Error bounds on the dipole moment μ_z of BiN

BiN has a bond of 1.90 Å, with z pointing from Bi to N. Ĥ is the Coulomb Hamiltonian of 10 electrons (20 more are frozen) in 9 orbitals: 5σ² 6σ² 7σ² 3π⁴ of Hartree–Fock (RHF) in def2-TZVP (whose core potential replaces a further 60 electrons, not counted in the labels), and the span of their 4 most occupied MP2 natural virtuals. Its rounded integrals define a finite-basis problem, not the continuum one. Energies are in mEh, with totals counted from E(RHF) = −267.902 Eh. The Fock levels are 5σ −1001, 6σ −667, 7σ −399, 3π −348, 4π 93, 8σ 356 and 9σ 843. Percentages are uncertified weights of vectors in excitations i → a of the RHF determinant (only the largest are listed).

ψ is the lowest of 1436 ¹A₁ states (in C₂v), and A is the dipole moment μ_z, Σqz over all charges q, about the centre of nuclear charge (in D). Operators are projected on these states. Enclose ⟨A⟩ in ψ from the means E, a and standard deviations σ, Δ of Ĥ, A in trial states φ: the normalized Møller–Plesset wavefunctions through a given order. A sharp floor under the second level may be used. Bounds are rounded outwards. Widths are taken from the printed bounds; other table entries, intermediate steps and diagnostics use unrounded values.

As an exception, ratios quoted in the text come from the printed numbers. Bounds on sin θ are rounded up, and the worst-case cos θ down.

The one-electron matrix of A has the rounded eigenvalues −10.67, −9.12, −8.16 (×2), −6.18, −1.76, 0.07 (×2), 4.49, and the frozen electrons add 37.52. Filling the unrounded ones from either end with 5 pairs gives A₋ = −47.1 ≤ A ≤ A₊ = 31. Shell by shell, RHF gives 37.525 (frozen electrons) − 2×6.018 (5σ) − 2×1.370 (6σ) − 2×4.115 (7σ) − 4×4.836 (3π) ≈ −4.83. The determinant's Δ² = 4×4.04² (3π → 4π) + 2×4.04² (7σ → 8σ) + 2×1.01² (6σ → 8σ) + … ≈ 10.0², and its σ² = 524² is 31% 3π² → 4π², 24% 7σ 3π → 4π 8σ and 6.6% 5σ 3π → 4π 8σ. The second ¹A₁ level (93% 3π → 4π), rounded down, is β = 21. A verified Cholesky factorization of Ĥ − β plus a rank-one term proves that only ψ lies below it (this step needs the whole matrix, and is not timed below).

Write ψ = φ cos θ + χ sin θ, with χ ⊥ φ. Any admixture of levels above β adds to the spread of φ's energy, so (Temple, Eckart) tan θ ≤ σ/(β − E), which for order 3 is 138.9/(21 + 174.4): at worst, sin θ = 0.580 and cos θ = 0.8146. If B ⪰ 0 has mean b in φ, Cauchy–Schwarz gives ⟨B⟩ ≥ ⟨ψ|B|φ⟩²/b ≥ (b cos θ − Δ sin θ)²/b for a positive bracket (Weinhold). Here a = −4.51 and Δ = 7.097. For B = A + 47.1 the bracket is 42.59×0.8146 − 7.097×0.580 = 30.58, so ⟨A⟩ ≥ −47.1 + 30.58²/42.59 ≈ −25.2. For B = 31 − A the bracket is 35.51×0.8146 − 7.097×0.580 = 24.81, so ⟨A⟩ ≤ 31 − 24.81²/35.51 ≈ 13.7.

The same steps for each trial state, with the milliseconds taken to find it, give:
φ | dimension | ms | E | σ | a | Δ | sin θ ≤ | lower | upper
RHF | 1 | <0.1 | 0.0 | 524 | −4.83 | 10.0 | 1.000 | A₋ | A₊
order 1 | 78 | 1 | −120.2 | 412 | −4.33 | 7.56 | 0.946 | −46.1 | 30.5
order 2 | 751 | 2 | −159.6 | 263 | −4.51 | 7.52 | 0.825 | −39.6 | 25.6
order 3 | 1380 | 3 | −174.4 | 139 | −4.51 | 7.10 | 0.580 | −25.2 | 13.7
order 4 | 1436 | 3 | −178.8 | 62.1 | −4.40 | 7.02 | 0.297 | −12.1 | 2.6
order 6 | 1436 | 5 | −179.7 | 34.8 | −4.41 | 6.98 | 0.171 | −8.0 | −1.0
order 8 | 1436 | 6 | −180.1 | 13.3 | −4.46 | 7.02 | 0.0663 | −5.6 | −3.3

Every interval contains the RHF value, −4.83, so the direction of the correlation shift is not decided. ⟨A⟩ is negative, as order 6 is the first to prove, so that the N end is the negative one. The width at order 8 is 6.2 times 0.368, the distance from RHF's −4.826 to the uncertified true −4.458.

Diagonalization (uncertified) gives E₀ = −180.18 and ⟨A⟩ = −4.458, and locates the slack. For some of the trial states, the table compares the bound on sin θ that an exact E₀ would allow with the true value, and then shows what the error χ is made of and how much it changes ⟨A⟩:
φ | E − E₀ | Eckart's √((E − E₀)/(β − E₀)) | true sin θ | χ | unsigned cosine of χ and (A − a)φ | linear term, sin 2θ ⟨χ, Aφ⟩ | ⟨A⟩ − a
order 3 | 5.8 | 0.17 | 0.068 | 69% doubles | 0.033 | 0.032 | 0.053
order 4 | 1.3 | 0.082 | 0.040 | 66% doubles | 0.10 | −0.058 | −0.053
order 6 | 0.46 | 0.048 | 0.019 | 64% doubles | 0.16 | −0.043 | −0.045
order 8 | 0.053 | 0.017 | 0.0063 | 58% doubles | 0.022 | 0.0020 | 0.0018

At order 4, the bound on sin θ is 7.4 times the truth: it allows for an error only 201 above E₀, while the root-mean-square excitation is 1540. For order 4, (A − a)φ is 75% singles and χ mainly doubles, and taking the two as parallel overstates the linear term 10-fold.

With order 8's sin θ ≤ 0.0663, other observables are bounded too:
observable | range | RHF | a | Δ | lower | upper
occupation of 4π, the number of electrons in that shell | [0, 4] | 0 | 0.26 | 0.684 | 0.17 | 0.37
kinetic energy, ½Σp² over the 10 active electrons (in Eh) | [8, 27.7] | 14.49 | 14.69 | 3.18 | 14.24 | 15.17

Varying Bi–N, with new orbitals, order 8 gives:
Bi–N | β − E | σ | sin θ ≤ | range | a | Δ | lower | upper
1.70 Å | 254 | 2.06 | 0.00811 | [−43.2, 28.9] | −4.06 | 6.61 | −4.18 | −3.95
1.90 Å | 201 | 13.3 | 0.0663 | [−47.1, 31] | −4.5 | 7.02 | −5.6 | −3.3
2.20 Å | 135 | 224 | 0.857 | [−53.3, 34.8] | −4.5 | 7.57 | −46.2 | 30.0
2.60 Å | −2180 | 1280 | no bound | – | – | – | – | –
3.00 Å | −2002 | 1120 | no bound | – | – | – | – | –